A correlation in the Ising ferromagnet on the honeycomb lattice

The infinite honeycomb lattice has sites A and B in each cell (x,y). The bonds are A–B, A–B(−1,0), A–B(0,−1) and their translates, where a bare letter means cell 0. Each site has a spin + or −, and δᵢⱼ is 1 for equal spins and 0 otherwise. The Boltzmann weight has a factor (3/2)^δᵢⱼ for each bond. Up to a shift of the energy's zero, that is H = −ΣJσᵢσⱼ with βJ = 0.203. Bound ⟨δᵢⱼ⟩ on sites A and B(−1,0), averaged over the lattice's symmetries, in any periodic Gibbs state.

Bounds are rounded outwards (lower ones down, upper ones up), and the gaps between them come from the printed numbers.

Averaging over lattice symmetries and reversing all spins keeps a state Gibbs. In a Gibbs state any finite set of free sites has Boltzmann probabilities given its boundary (the Dobrushin–Lanford–Ruelle equations), but the boundary's distribution is unknown. So any quantity's average lies between its least and greatest conditional mean, and terms that average to zero by symmetry may be added to it first. The tables give these conditional means, with one boundary state for each distinct row of means, and in each ⟨X⟩ is the wanted average.

Let site 0 = A be free, with the boundary 1 = B, 2 = B(−1,0), 3 = B(0,−1). Take X = (δ₀₁ + δ₀₂ + δ₀₃)/3.
boundary | odds +:− | X
+++ | 27:8 | 27/35
++− | 3:2 | 8/15
X is least at ++−, so ⟨X⟩ ≥ 8/15. X is greatest at +++, so ⟨X⟩ ≤ 27/35.

Let sites 0 = B(−1,0) and 1 = A be free, with the boundary 2 = A(−1,0), 3 = A(−1,1), 4 = B, 5 = B(0,−1). Take X = δ₀₁ and Y = (δ₀₂ + δ₀₃ + δ₁₄ + δ₁₅)/4. By symmetry ⟨X⟩ = ⟨Y⟩.
boundary | odds ++:+−:−+:−− | X | Y | X − (5/16)(X − Y) | X + (4/9)(X − Y)
++++ | 81:24:24:16 | 97/145 | 21/29 | 0.686 | 29/45
+++− | 27:18:8:12 | 3/5 | 31/52 | 0.599 | 0.602
++−− | 54:81:16:54 | 108/205 | 27/41 | 1863/3280 | 0.468
+−+− | 3:2:2:3 | 3/5 | 1/2 | 0.569 | 29/45
X − (5/16)(X − Y) is least at ++−−, so ⟨X⟩ ≥ 1863/3280. X + (4/9)(X − Y) is greatest at ++++ and +−+−, so ⟨X⟩ ≤ 29/45.

Let sites 0 = B(0,−1), 1 = A(1,−1) and 2 = A be free, with the boundary 3 = A(0,−1), 4 = B(1,−1), 5 = B(1,−2), 6 = B, 7 = B(−1,0). Take X = (δ₀₁ + δ₀₂)/2, Y = δ₀₃ and V = (δ₀₃ + δ₁₄ + δ₁₅ + δ₂₆ + δ₂₇)/5. By symmetry ⟨X⟩ = ⟨Y⟩ and ⟨X⟩ = ⟨V⟩.
boundary | X | Y | V | X + (4/9)(X − Y) − (1/8)(X − V) | X + (X − Y) + (1/5)(X − V)
+++++ | 237/365 | 49/73 | 1289/1825 | 0.647 | 77/125
++++− | 34/55 | 7/11 | 168/275 | 0.609 | 0.601
+++−− | 41/70 | 3/5 | 117/175 | 2123/3600 | 0.555
++−+− | 3/5 | 3/5 | 13/25 | 0.590 | 77/125
++−−− | 93/160 | 9/16 | 233/400 | 0.590 | 0.600
+−−−− | 297/515 | 54/103 | 0.650 | 0.609 | 0.614
X + (4/9)(X − Y) − (1/8)(X − V) is least at +++−−, so ⟨X⟩ ≥ 2123/3600. X + (X − Y) + (1/5)(X − V) is greatest at +++++ and ++−+−, so ⟨X⟩ ≤ 77/125.

Using every such identity gives a linear program for the boundary states' probabilities. Each row below adds one set of free sites, which replaces any that it contains. Gaps are relative to |⟨δᵢⱼ⟩ − 1/2|, the distance from random states, which is 0.100 at the last row's midpoint.
region added | unknowns | ⟨δᵢⱼ⟩ ≥ | ⟨δᵢⱼ⟩ ≤ | gap | time
each single site | 2 | 0.533 | 0.772 | 239% | <0.01 s
B(−1,0), A | 5 | 0.568 | 0.645 | 77% | <0.01 s
B(0,−1), A(1,−1), A | 10 | 0.589 | 0.616 | 27% | 0.01 s
A, B, A(1,0), A(0,1) | 10 | 0.592 | 0.616 | 24% | 0.01 s
B(0,−1), A(1,−1), A, B, A(1,0) | 30 | 0.596 | 0.609 | 13% | 0.05 s
B(0,−1), A(1,−1), B(1,−1), A, B, A(1,0) | 18 | 0.596 | 0.609 | 13% | 0.03 s
B(0,−1), A(1,−1), B(1,−1), A, B, A(1,0), A(0,1) | 36 | 0.5988 | 0.6020 | 3.2% | 0.1 s
B(1,−2), B(0,−1), A(1,−1), B(1,−1), A, B, A(1,0), A(0,1) | 44 | 0.5990 | 0.6018 | 2.8% | 0.2 s
B(0,−1), A(1,−1), B(1,−1), A, B, A(1,0), A(0,1), B(0,1), A(1,1) | 172 | 0.59993 | 0.60072 | 0.79% | 6 s
B(0,−1), A(1,−1), B(1,−1), A, B, A(1,0), B(1,0), A(0,1), B(0,1), A(1,1) | 88 | 0.59993 | 0.60072 | 0.79% | 2 s

In row 7, the range is [0.5944, 0.6150] from one region and its own symmetries alone, the same with identities between single sites and [0.5988, 0.6020] with those between pairs. With the weight (3/2)^(δᵢⱼ) changed to w^(δᵢⱼ), row 7 gives [0.5333, 0.5334] at w = 8/7, [0.5554, 0.5558] at w = 5/4, [0.6591, 0.6863] at w = 2 and [0.7194, 0.8495] at w = 3.